A lower bound on the ²P energy of Au⁷²⁺ from three moments of the distance between electrons

In Au⁷²⁺, N = 7 electrons move around a fixed nucleus of charge Z = 79. In atomic units their nonrelativistic Hamiltonian is H = Σ h_i + Σ 1/r_ij, with h = −½∇² − Z/r and the second sum over the 21 pairs. We bound E, the lowest energy with total spin S = 1/2, orbital angular momentum L = 1 and even parity, in the continuum and not just in a basis set. H conserves those and the z components of S and L, so we fix them all. States and levels of H always mean those of this sector. Working is shown rounded, but the final bounds have been verified in interval arithmetic from the exact integrals. Bounds on E are rounded outwards, and the windows between them come from the printed numbers. Some other working uses unrounded values, so its last digits may not match, and a number printed as zero may only be small.

Shells and pairs
The levels of h are −Z²/2n², which is −3120.5 for the K shell (1s) and −780.125 for the L shell (2s and 2p). Call everything orthogonal to them external, or X. There h ≥ −Z²/18 = −346.7. The lowest occupation of the shells is K²L⁵, with a one-electron energy of −(13/8)Z² = −10141.625. Its only ²P term comes from the configuration 1s² 2s 2p⁴.

The mean of any function of r₁₂ in a pair state is a combination of the direct and exchange radial integrals F^k and G^k of its k-th Legendre component. For Z = 1 these are:
integral | r₁₂ | 1/r₁₂ | 1/r₁₂²
F⁰(1s,1s) | 35/16 | 5/8 | 2/3
F⁰(1s,2s) | 1007/162 | 17/81 | 0.09007
G⁰(1s,2s) | −896/19683 | 16/729 | 512/10935
F⁰(1s,2p) | 2549/486 | 59/243 | 0.08833
G¹(1s,2p) | −896/2187 | 112/2187 | 256/3645
F⁰(2s,2s) | 2167/256 | 77/512 | 4/105
F⁰(2s,2p) | 2001/256 | 83/512 | 17/420
G¹(2s,2p) | −837/256 | 45/512 | 3/56
F⁰(2p,2p) | 1815/256 | 93/512 | 11/210
F²(2p,2p) | −165/256 | 45/512 | 2/21

They scale as 1/Z, Z and Z². Here are the pair states at Z = 79, with the mean number of pairs that the ²P term has in each.
pair | number | integrals | ⟨r₁₂⟩ | ⟨1/r₁₂⟩ | ⟨1/r₁₂²⟩
1s² ¹S | 1 | F⁰ | 0.02769 | 49.38 | 4161
1s2s ¹S | 1/2 | F⁰ + G⁰ | 0.07811 | 18.31 | 854.3
1s2s ³S | 3/2 | F⁰ − G⁰ | 0.07926 | 14.85 | 269.9
1s2p ¹P° | 2 | F⁰ + (1/3)G¹ | 0.06466 | 20.53 | 697.4
1s2p ³P° | 6 | F⁰ − (1/3)G¹ | 0.06812 | 17.83 | 405.2
2s² ¹S | 0 | F⁰ | 0.1071 | 11.88 | 237.8
2s2p ¹P° | 2 | F⁰ + (1/3)G¹ | 0.08515 | 15.12 | 364.1
2s2p ³P° | 2 | F⁰ − (1/3)G¹ | 0.1127 | 10.49 | 141.2
2p² ¹S | 1/3 | F⁰ + (2/5)F² | 0.08648 | 17.13 | 564.7
2p² ³P | 4 | F⁰ − (1/5)F² | 0.09138 | 12.96 | 208.0
2p² ¹D | 5/3 | F⁰ + (1/25)F² | 0.08942 | 14.63 | 350.7
The pairs 2s² ¹S and 2p² ¹S have the same symmetry. The element between them, −G¹(2s,2p)/√3, is 0.02389 for r₁₂ and −4.009 for 1/r₁₂.

The upper bound
Summed over the pairs, the repulsion is 49.38 + (1/2)·18.31 + (3/2)·14.85 + 2·20.53 + 6·17.83 + 2·15.12 + 2·10.49 + (1/3)·17.13 + 4·12.96 + (5/3)·14.63 = 362.0, so the hydrogenic state has the energy −9779.6. With Z − q in place of Z in its orbitals, it has −(13/8)(Z² − q²) + 4.582(Z − q). That is least at q = 1.41, and gives E ≤ −9782.8. Hydrogenic orbitals with the separate charges 78.6 for 1s, 77.1 for 2s and 76.1 for 2p, made orthogonal in order of n, give E ≤ −9784.8.

A first lower bound
Bazley's inequality says that 1/r₁₂ ≥ Π(Π r₁₂ Π)⁻¹Π for any projector Π on pair states. For each pair we may choose Π according to where the other electrons are, since that commutes with everything that acts on the pair. Take Π to project on the KK, KL or LL pair states, whichever makes the number of K electrons 2. The resulting Hamiltonian conserves the occupation of the shells. With two K electrons, each pair within the K and L shells keeps a repulsion of 1/⟨r₁₂⟩. The exception is 2s² ¹S with 2p² ¹S, whose 2 × 2 matrix has to be inverted. That gives them 9.946 and 12.32, with −2.748 between them. All other pairs keep nothing.

In K²L⁵ the repulsion kept is 36.11 + (1/2)·12.80 + (3/2)·12.62 + 2·15.47 + 6·14.68 + 2·11.74 + 2·8.870 + (1/3)·12.32 + 4·10.94 + (5/3)·11.18 = 288.2, which gives an energy of −9853.4. In K²L⁴X, the K and L electrons must have spin 0 or 1. Of such terms, 1s² 2s² 2p² with 1s² 2p⁴ ³P keeps the least repulsion, 36.11 + 12.80 + 3·12.62 + 15.47 + 3·14.68 + 9.946 + 11.74 + 3·8.870 + 10.94 = 205.5 in 1s² 2s² 2p², likewise 221.6 in 1s² 2p⁴, and −1.6 between them. The lower eigenvalue of that matrix is 205.4. In the same way, each other occupation that occurs in the sector has a floor under its energy.
occupation | one-electron energy ≥ | lowest term | repulsion kept | floor
K²L⁴X | −9708.2 | 1s² 2s² 2p² with 1s² 2p⁴ ³P | 205.4 | −9502.9
K²L³X² | −9274.8 | 1s² 2s² 2p with 1s² 2p³ ²P° | 145.3 | −9129.5
KL⁶ | −7801.2 | – | 0 | −7801.2
KL⁵X | −7367.8 | – | 0 | −7367.8
KL⁴X² | −6934.4 | – | 0 | −6934.4
L⁶X | −5027.5 | – | 0 | −5027.5
L⁵X² | −4594.1 | – | 0 | −4594.1
Of the remaining occupations that symmetry doesn't rule out, K²L²X³ has the lowest floor, −8745.3.
Every floor is higher, so E ≥ −9853.5.

Spending the spare energy
The other occupations have energy to spare, and we can trade it for more repulsion in the lowest one. Write V = 1/r₁₂, W = Π(Π r₁₂ Π)⁻¹Π and Q = 1 − Π. Bazley's inequality loses Δ = ΠVΠ − W. For any operator Y, expanding (1 − r₁₂Y)†V(1 − r₁₂Y) ≥ 0 gives V ≥ Y + Y† − Y†r₁₂Y. With Y = (1 − τ)W + τVΠ, that is V ≥ ΠVΠ − (1 − τ)²Δ + τ(QVΠ + ΠVQ). The last term takes the pair out of Π, and we remove it by completing a square with any κ > 0:
V ≥ ΠVΠ − (1 − τ)²Δ − τ²σ²/κ − κQ, where σ² = ΠV²Π − (ΠVΠ)².
The best τ is Δκ/(Δκ + σ²), which recovers τΔ. In return, a pair that is outside Π now attracts with strength κ. We use this only where the other electrons' shells are those of K²L⁵ less a pair in Π, with its own κ and τ for KK, KL and LL pairs, and keep Bazley's inequality elsewhere.

For example, 1s2p ³P° has Δ = 17.83 − 1/0.06812 = 3.15 and σ² = 405.2 − 17.83² = 87.2. For small κ a class of pairs recovers about κΔ²/σ². Summed over the pairs:
pairs | Δ | σ² | Δ²/σ²
KK | 13.3 | 1723 | 0.10
KL | 35.1 | 1408 | 0.88
LL | 25.4 | 806 | 0.80

Each other occupation pays for every pair whose removal leaves the same shells as removing a pair from K²L⁵. Its spare energy, the height of its floor above −9853.4, has to cover both that payment and the gain in the bound.
occupation | spare energy | payment
K²L⁴X | 350.6 | 2κ_KL + 4κ_LL
K²L³X² | 723.9 | κ_LL
KL⁶ | 2052 | 6κ_KK + 15κ_KL
KL⁵X | 2486 | κ_KK + 5κ_KL
KL⁴X² | 2919 | κ_KL
L⁶X | 4826 | 6κ_KK
L⁵X² | 5259 | κ_KK

The occupation with the least to spare for each payment is K²L⁴X. A unit of its spare energy buys at first 0.88/2 = 0.44 from KL pairs or 0.80/4 = 0.20 from LL pairs. It pays nothing for KK pairs, so only the other occupations limit κ_KK. We optimize the prices in several forms, to two digits, and note which occupation has the least left over.
form | κ_KK | κ_KL | κ_LL | least left over | gain
all equal | 51 | 51 | 51 | K²L⁴X | 39.1
only KK pairs | 340 | 0 | 0 | KL⁶ | 9.6
only KK and KL pairs | 100 | 94 | 0 | KL⁶ | 30.4
only KK and LL pairs | 330 | 0 | 80 | K²L⁴X | 27.7
all free | 160 | 67 | 43 | K²L⁴X | 43.9

The proof
KK pairs: σ²/κ is 1723/160 = 10.8, so take τ = 0.55 ≈ 13.3/(13.3 + 10.8). The loss is 0.45²·13.3 + 0.55²·10.8 = 5.94.
KL pairs: σ²/κ is 1408/67 = 21.0, so take τ = 0.63 ≈ 35.1/(35.1 + 21.0). The loss is 0.37²·35.1 + 0.63²·21.0 = 13.2.
LL pairs: σ²/κ is 806/43 = 18.7, so take τ = 0.58 ≈ 25.4/(25.4 + 18.7). The loss is 0.42²·25.4 + 0.58²·18.7 = 10.8.
So K²L⁵ keeps a repulsion of 362.0 − 29.9 = 332.1, for an energy of −9809.5. After paying, the lowest other floors are −9502.9 − 2·67 − 4·43 = −9808.9 for K²L⁴X, −7801.2 − 6·160 − 15·67 = −9766.2 for KL⁶ and −9129.5 − 43 = −9172.5 for K²L³X².

Result
−9809.5 ≤ E ≤ −9784.8. The window of 24.7 is 6.8% of the hydrogenic state's repulsion, where Bazley's inequality alone left 68.7.